Ground-state bootstrap of coupled anharmonic modes

On the whole of ℝ², with ħ = 1, H = ½(p_x² + p_y²) + V and
  V = −x² + 0.5x⁴ + 0.1y⁴ + 2x²y + x²y².
Bound the ground energy E₀ on both sides.

Bounds, including derived ones, are rounded outwards (lower ones down, upper ones up). Widths, growth factors and percentages come from the printed numbers, and keep two significant digits.

The ground state is invariant under x → −x. The partial derivatives of V are
  V_x = 2x³ + 2xy² + 4xy − 2x
  V_y = 2x²y + 0.4y³ + 2x²
Stationarity, ⟨[H, O]⟩ = 0, gives
  O = xp_x: ⟨p_x²⟩ = 2⟨x⁴⟩ + 2⟨x²y²⟩ + 4⟨x²y⟩ − 2⟨x²⟩
  O = yp_y: ⟨p_y²⟩ = 2⟨x²y²⟩ + 0.4⟨y⁴⟩ + 2⟨x²y⟩
  O = p_y: 2⟨x²y⟩ + 0.4⟨y³⟩ + 2⟨x²⟩ = 0
So E₀ = ⟨ε⟩, with ε = 1.5x⁴ + 3x²y² + 0.3y⁴ + 5x²y − 2x².

Every state has ⟨O†O⟩ ≥ 0, and the ground state also has ⟨O†[H, O]⟩ ≥ 0, as O cannot lower its energy. For O = ∂_x + W, with a polynomial W, these are ⟨P⟩ ≥ 0 and ⟨N⟩ ≥ 0, where
  P = xV_x + W² − W_x, N = ½V_xx − 2WV_x + 0.5|∇W|², and likewise in the other variables.

From below:
  O = ∂_x + 1.2x + xy: P₁ = 2x⁴ + 3x²y² + 6.4x²y − 0.56x² − y − 1.2
  O = ∂_y + 1.2 + 1.2y − 0.2y²: P₂ = 2x²y² + 0.44y⁴ + 2x²y − 0.48y³ + 0.96y² + 3.28y + 0.24
  ε − 0.5P₁ − 0.5P₂ = 0.5x⁴ + 0.5x²y² + 0.08y⁴ + 0.8x²y + 0.24y³ − 1.72x² − 0.48y² − 1.14y + 0.48
This equals −1.14 + Σ vᵀGv, where the positive pivots of G's Gaussian elimination show that it is a sum of squares:
  v = (y², x², y, 1), G = [0.08, 0.19, 0.12, −0.35; 0.19, 0.5, 0.323, −0.888; 0.12, 0.323, 0.22, −0.57; −0.35, −0.888, −0.57, 1.62], pivots ≈ 0.080, 0.049, 0.010, 0.023
  v = (xy, x), G = [0.12, 0.077; 0.077, 0.056], pivots ≈ 0.12, 0.0066
Hence E₀ ≥ −1.14.

From above:
  O = ∂_x + 1.8x: N₃ = −7.2x⁴ − 7.2x²y² − 14.4x²y + 10.2x² + y² + 2y + 0.62
  O = ∂_y + 1.3y: N₄ = −5.2x²y² − 1.04y⁴ − 5.2x²y + x² + 0.6y² + 0.845
  −ε − 0.21N₃ − 0.47N₄ + 0.66V_y = 0.012x⁴ + 0.956x²y² + 0.1888y⁴ + 1.788x²y + 0.264y³ + 0.708x² − 0.492y² − 0.42y − 0.52735
This equals −1.03 + Σ vᵀGv:
  v = (y², x², y, 1), G = [0.1888, 0.0455, 0.132, −0.297; 0.0455, 0.012, 0.034, −0.074; 0.132, 0.034, 0.102, −0.21; −0.297, −0.074, −0.21, 0.50265], pivots ≈ 0.19, 0.0010, 0.0051, 0.028
  v = (xy, x), G = [0.865, 0.86; 0.86, 0.856], pivots ≈ 0.87, 9.7×10⁻⁴
Hence E₀ ≤ 1.03.

Give weight 1 to x and y and weight 2 to each momentum. Both conditions, for all O up to a total weight, and stationarity, for products of two such O, form a semidefinite program in the moments. Its least and greatest ⟨H⟩ bound E₀, and its duals are checked exactly. The width between the bounds is relative to the zero-point energy, E₀ − min V ≈ 2.01.

constraints | free moments | lower | upper | width | seconds
⟨V⟩ with position moments only | 8 | −1.9156 | none | — | 0.02
weight 2, without ⟨O†[H, O]⟩ ≥ 0 | 7 | −1.06 | none | — | 0.03
weight 2 (8 operators) | 10 | −1.06 | 0.80 | 0.93 | 0.04
weight 3 (16 operators) | 20 | 0.023 | 0.41 | 0.19 | 0.07
weight 4 (30 operators) | 30 | 0.0978 | 0.22 | 0.061 | 0.2
weight 5 (50 operators) | 48 | 0.099221 | 0.1010 | 8.9×10⁻⁴ | 0.6
weight 6 (80 operators) | 65 | 0.09924509 | 0.0992521 | 3.5×10⁻⁶ | 3
weight 7 (120 operators) | 93 | 0.09924553 | 0.09924556 | 1.5×10⁻⁸ | 14

Trial states give E₀ ≤ 0.146 (Hartree product) and E₀ ≤ 0.09924556 (44 oscillator states a variable). The bootstrap's upper bound passes the first at weight 5.

With constraints left out at weight 5, each bound's distance from the opposite end of the best interval, [0.09924553, 0.09924556], grows by the factor in brackets:

restriction | lower | upper
no product of two momenta | 0.0977 (×63) | 0.20 (×57)
no O above weight 2 mixes variables | 0.069 (×1200) | 0.28 (×100)
⟨O†O⟩ only without momenta | 0.0974 (×75) | 0.153 (×31)
⟨O†O⟩ only to weight 4 | 0.09903 (×8.8) | 0.142 (×24)
no O of weight 5 acts on y | 0.09856 (×28) | 0.162 (×36)

The same constraints bound other means. The further columns are uncertified.

mean of | certified at weight 5 | a loose optimum at weight 2, without ⟨O†[H, O]⟩ ≥ 0 | Hartree product state
y | [−0.71656, −0.71595] | −0.83 | −0.78
x² | [1.0220, 1.0245] | 1.88 | 1.03
y² | [0.84796, 0.84844] | 1.03 | 0.89
x²y² | [0.9223, 0.9249] | 1.45 | 0.92
x⁴ | [2.0002, 2.0067] | 3.79 | 1.98
p_x² | [0.5405, 0.5449] | 0.16 | 0.53

The covariance of x² and y² is in [0.0530, 0.0583], so they are correlated. O = x − 0.16xy − 0.11x³ − 0.06xy² has zero mean, ⟨O[H, O]⟩ ≤ 0.3183 and ⟨O²⟩ ≥ 0.7681, so E₁ − E₀ ≤ 0.415 (diagonalization gives 0.395). A Gaussian with variances 0.63 and 0.34, centred at (0, −0.68), gives E₀ ≤ 0.331, above the best upper bound by 12% of the zero-point energy.